Lowest level of a polyomino of 19 squares with repulsive, hard and free walls

· · · · A · ·
· · B C D E F
G H I J K · ·
L M N O P Q ·
· R S · · · ·

In the union of these 19 unit squares, a particle has the energy ∫|∇ψ|² + ∮αψ², so that ∂ψ/∂n + αψ = 0 on the boundary. Here α = 0 (free, or Neumann) along the top of GH and the bottom of RS; α = ∞ (hard, ψ = 0) along the right of S, the bottom of OPQ and the right of K; and α = 0.5 on every other wall. Bound the lowest eigenvalue λ, in the continuum. Where is the coarse lower bound's slack?

Bounds are rounded outwards (lower ones down, upper ones up). Gaps come from the printed bounds.

Along a straight run of squares, the energy per unit probability is at least the lowest level of an interval with the same length and end coefficients.

direction | runs | length | α at the ends | level ≥
along x | A | 1 | 0.5, 0.5 | 0.921
along x | BCDEF | 5 | 0.5, 0.5 | 0.138
along x | GHIJK | 5 | 0.5, ∞ | 0.226
along x | LMNOPQ | 6 | 0.5, 0.5 | 0.108
along x | RS | 2 | 0.5, ∞ | 1.028
along y | ADKP | 4 | 0.5, ∞ | 0.327
along y | BINS | 4 | 0, 0.5 | 0.072
along y | CJO | 3 | 0.5, ∞ | 0.525
along y | E, F | 1 | 0.5, 0.5 | 0.921
along y | GL | 2 | 0, 0.5 | 0.185
along y | HMR | 3 | 0, 0 | 0
along y | Q | 1 | 0.5, ∞ | 3.373

No square's two runs are cheaper than M's, so slicing gives λ ≥ 0.108.

From above, try a piecewise bilinear ψ with these corner values:

 ·  ·  ·  ·  2  2  ·  ·
 ·  ·  6  8  4  2  0  0
14 18 13 10  6  0  1  0
13 16 14  9  4  0  0  ·
 9 12 11  0  0  0  0  ·
 ·  9  9  0  ·  ·  ·  ·

Summed over A to S, ∫|∇ψ|² = (16 + 148 + 120 + 112 + 12 + 4 + 88 + 84 + 100 + 136 + 160 + 150 + 88 + 636 + 316 + 64 + 0 + 40 + 610)/6 = 1442/3 and ∫ψ² = (232 + 3148 + 1824 + 376 + 24 + 4 + 8416 + 8412 + 4810 + 1960 + 304 + 5700 + 6364 + 2910 + 532 + 64 + 0 + 3802 + 1204)/36 = 25043/18. The integral of ψ² is 727 where α = 0.5. So λ ≤ 15195/25043 ≤ 0.6068.

Hersch's method gives each shared edge its own number p, and adds p∫ψ² over that edge to the energy on one side and −p∫ψ² on the other, which changes nothing in total. Each square then separates into intervals with these Robin coefficients at their ends (α at walls), and λ is at least the lowest square's level. The table gives each interval's two coefficients and its ground state, with rounded constants and coordinates measured within the square, and adds up the exact levels, each rounded down.

square | x ends: ground state | y ends: ground state | level ≥
A | (0.5, 0.5): cos(0.960x − 0.48) | (−0.59, 0.5): cosh(0.630(1−y) + 1.1) | 0.921 − 0.397 = 0.524
B | (0.5, 0.25): cos(0.833x − 0.54) | (−0.44, 0.5): sinh(0.396(1−y) + 1.1) | 0.693 − 0.157 = 0.536
C | (−0.25, 0.62): cos(0.437x + 0.52) | (−0.08, 0.5): cos(0.577y + 0.14) | 0.191 + 0.332 = 0.523
D | (−0.62, 0.61): cosh(0.624(1−x) + 2.2) | (0.41, 0.59): cos(0.957y − 0.40) | −0.390 + 0.916 = 0.526
E | (−0.61, 0.59): cosh(0.618(1−x) + 1.9) | (0.5, 0.5): cos(0.960y − 0.48) | −0.383 + 0.921 = 0.538
F | (−0.59, 0.5): cosh(0.630(1−x) + 1.1) | (0.5, 0.5): cos(0.960y − 0.48) | −0.397 + 0.921 = 0.524
G | (0.5, −0.06): cos(0.597x − 0.70) | (0.18, 0): cos(0.412(1−y)) | 0.356 + 0.169 = 0.525
H | (0.06, 0.36): cos(0.621x − 0.096) | (0.15, 0): cos(0.378(1−y)) | 0.386 + 0.142 = 0.528
I | (−0.36, 0.39): sinh(0.331(1−x) + 1.2) | (0.24, 0.44): cos(0.797y − 0.29) | −0.110 + 0.635 = 0.525
J | (−0.39, 0.78): sin(0.275(1−x) + 0.34) | (0.41, 0.08): cos(0.669y − 0.55) | 0.075 + 0.447 = 0.522
K | (−0.78, ∞): sin(0.795(1−x)) | (0.54, −0.41): sinh(0.296y + 0.62) | 0.631 − 0.088 = 0.543
L | (0.5, −0.09): cos(0.566x − 0.72) | (0.5, −0.18): cos(0.456y − 0.83) | 0.320 + 0.207 = 0.527
M | (0.09, 0.32): cos(0.620x − 0.14) | (0.35, −0.15): cos(0.372y − 0.76) | 0.384 + 0.138 = 0.522
N | (−0.32, 1.01): sin(0.545(1−x) + 0.49) | (0.66, −0.24): cos(0.479y − 0.94) | 0.297 + 0.229 = 0.526
O | (−1.01, 0.95): cosh(1.02(1−x) + 1.7) | (∞, −0.41): sin(1.26y) | −1.039 + 1.575 = 0.536
P | (−0.95, 1.62): sinh(0.846(1−x) + 0.58) | (∞, −0.54): sin(1.12y) | −0.717 + 1.259 = 0.542
Q | (−1.62, 0.5): cosh(1.68(1−x) + 0.31) | (∞, 0.5): sin(1.84y) | −2.829 + 3.373 = 0.544
R | (0.5, 0.5): cos(0.960x − 0.48) | (0, −0.35): cosh(0.628y) | 0.921 − 0.395 = 0.526
S | (−0.5, ∞): sin(1.17(1−x)) | (0, −0.66): cosh(0.913y) | 1.358 − 0.835 = 0.523

Hence λ ≥ 0.522, set by J and M. Subdividing tightens this. Each row below uses the optimal p on its grid for the lower bound, and Rayleigh–Ritz with piecewise biquadratic functions for the upper one. Graded parts grow as 1:3:5:… from both ends.

parts per side | numbers p | functions | lower | upper | gap/upper | time
1 | 25 | 91 | 0.527 | 0.560 | 5.9% | 10 ms
2 equal | 126 | 335 | 0.540 | 0.557 | 3.1% | 20 ms
4 graded | 556 | 1279 | 0.5485 | 0.5546 | 1.1% | 60 ms
8 graded | 2328 | 4991 | 0.5520 | 0.5541 | 0.38% | 0.3 s
16 graded | 9520 | 19711 | 0.55320 | 0.55386 | 0.12% | 1.4 s

With undivided squares, the best p makes all 19 levels equal, and their Lagrange multipliers act as probabilities. On the best trial state the 19 inequalities have a total slack of 0.55386 − 0.527 ≈ 0.027. The shares, uncertified, are:

square | multiplier | trial probability | slack
H | 17.0% | 17.5% | 4.9%
G | 15.3% | 16.4% | 0.1%
M | 12.6% | 12.9% | 1.4%
L | 10.6% | 11.3% | 0.2%
I | 9.7% | 9.7% | 5.1%
R | 7.5% | 7.3% | 1.3%
N | 6.8% | 6.3% | 43.0%
B | 5.2% | 5.5% | 10.9%
J | 4.2% | 3.8% | 2.1%
C | 3.7% | 3.3% | 1.1%
S | 2.6% | 2.4% | 6.1%
O | 1.4% | 1.2% | 6.8%
D | 1.3% | 0.9% | 8.3%
K | 0.8% | 0.6% | 2.7%
A | 0.6% | 0.4% | 1.7%
E | 0.4% | 0.2% | 2.5%
P | 0.2% | 0.2% | 1.6%
the other two together | 0.1% | 0.1% | 0.2%